Free energy of a spin-1/2 Heisenberg cluster on the Grötzsch graph

Quantum spins a, b, c, d, e, f, g, h, i, j, k of size 1/2 have H = ΣJ S·S′ = 3 (a·b + a·d + a·g + a·i + b·c + b·f + b·h + c·e + c·g + c·j + d·e + d·f + d·j + e·h + e·i) + f·k + g·k + h·k + i·k + j·k. With ħ and Boltzmann's constant 1, bound F = −T ln Z at T = 2.

Bounds are rounded outwards (lower ones down, upper ones up), and the gaps between them come from the printed numbers.

There are 2¹¹ = 2048 states. With X = S(S + 1) = 3/4, the means mₙ of Hⁿ over them are m₁ = 0, m₂ = ΣJ²XX′/3 = (15×9×(3/4)² + 5×(3/4)²)/3 = 105/4 and, with no triangles, m₃ = −ΣJ³XX′/6 = −(15×27×(3/4)² + 5×(3/4)²)/6 = −615/16. Exact integer traces give the next ones as 1890, −909615/128, 53847075/256, −1301324535/1024.

Adding angular momenta, 3 b·(a + f + h) ≥ −15/4, 3 d·(a + f + j) ≥ −15/4, 3 a·(g + i) ≥ −3, 3 c·(b + g + j) ≥ −15/4, 3 e·(c + d + h + i) ≥ −9/2 and k·(f + g + h + i + j) ≥ −7/4, so H ≥ −41/2. Parallel spins give the ceiling 25/2.

Z/2048 is the mean over the spectrum of φ(x) = exp(−(1/2)x), whose derivatives alternate in sign. A Gauss, Radau or Lobatto rule replaces the spectrum by a few weighted nodes with the same first K moments. It fixes none, one or both of those two ends as nodes, and the others are the roots of an orthogonal polynomial. By Hermite's remainder it overestimates Z if it has a node at −41/2, and otherwise underestimates it.
K = 2: Radau gives (105/1786) φ(−41/2) + 0.9412 φ(105/82) ≈ 1663 + 0.5, so F ≥ −30.083.
   Radau gives (125/146) φ(−21/10) + (21/146) φ(25/2) ≈ 2.4466 + 0.0003, so F ≤ −17.038.
K = 3: Lobatto gives 0.0259646 φ(−41/2) + 0.8790 φ(−549/736) + 0.09504 φ(25/2) ≈ 734.3 + 1.3 + 0.0002, so F ≥ −28.451.
   Gauss, from the roots of 28x² + 41x − 735, gives 0.42927 φ(−5.9077) + 0.5707 φ(4.443) ≈ 8.233 + 0.062, so F ≤ −19.480.
K = 4: Radau, from the roots of 9592x² − 9512x − 221625, gives 0.007533 φ(−41/2) + 0.5312 φ(−4.336) + 0.4613 φ(5.328) ≈ 213.1 + 4.6 + 0.03, so F ≥ −26.016.
   Radau, from the roots of 13288x² + 68296x − 246249, gives 0.282039 φ(−7.58339) + 0.6797 φ(2.444) + 0.03822 φ(25/2) ≈ 12.5032 + 0.2003 + 0.0001, so F ≤ −20.333.
K = 5: Lobatto, from the roots of x² + 2.796x − 20.28, gives 0.003508 φ(−41/2) + 0.3701 φ(−6.113) + 0.5985 φ(3.317) + 0.02790 φ(25/2) ≈ 99.2 + 7.9 + 0.1 + 5×10⁻⁵, so F ≥ −24.599.
   Gauss, from the roots of x³ + 2.909x² − 67.74x − 37.93, gives 0.14717 φ(−9.572) + 0.61097 φ(−0.5494) + 0.24186 φ(7.212) ≈ 17.63 + 0.80 + 0.01, so F ≤ −21.078.
K = 6: Radau, from the roots of x³ − 0.4117x² − 64.45x + 38.80, gives 0.0014059 φ(−41/2) + 0.21578 φ(−8.117) + 0.60415 φ(0.6031) + 0.17866 φ(7.926) ≈ 39.76 + 12.49 + 0.45 + 0.003, so F ≥ −23.179.
   Radau, from the roots of x³ + 8.27669x² − 40.1525x − 137.397, gives 0.0893572 φ(−10.8147) + 0.4960 φ(−2.515) + 0.3988 φ(5.053) + 0.01589 φ(25/2) ≈ 19.930 + 1.744 + 0.032 + 3×10⁻⁵, so F ≤ −21.404.

Twenty traces took 5 s. Gaps are relative to −T ln 2048 − F, which is 6.46 at the last row's midpoint, and some odd K are skipped.
K | F ≥ | F ≤ | gap
6 | −23.179 | −21.404 | 27%
7 | −22.373 | −21.583 | 12%
8 | −21.964 | −21.665 | 4.6%
9 | −21.788 | −21.694 | 1.5%
10 | −21.736 | −21.706 | 0.46%
12 | −21.7126 | −21.7106 | 0.031%
14 | −21.711001 | −21.710907 | 0.0015%
16 | −21.7109235 | −21.7109201 | 5.3×10⁻⁵%
For the lower bound at K = 6, the bond-by-bond floor −75/2 gives −31.813, and the floor −15.08 from a certified diagonalization gives −22.047.

The susceptibility has χT = tr M²e^(−H/T)/Z, with M = ΣSᶻ. The same rules bound that trace, on the spectrum weighted by M², and it is divided by the opposite bound on Z. The mean of M² over all states is ΣX/3 = 11/4, that of M²H is (2/9)ΣJXX′ = 25/4, and higher powers of H give 685/8, 3185/8, 404555/64, 18614135/512. With K = 12:
T | F ≥ | F ≤ | χT ≥ | χT ≤
8 | −62.718 | −62.717 | 2.069 | 2.070
4 | −33.981 | −33.980 | 1.574 | 1.575
2 | −21.713 | −21.710 | 0.991 | 0.995
1 | −17.74 | −17.38 | 0.38 | 0.98
1/2 | −18.68 | −15.80 | 0.0007 | no useful bound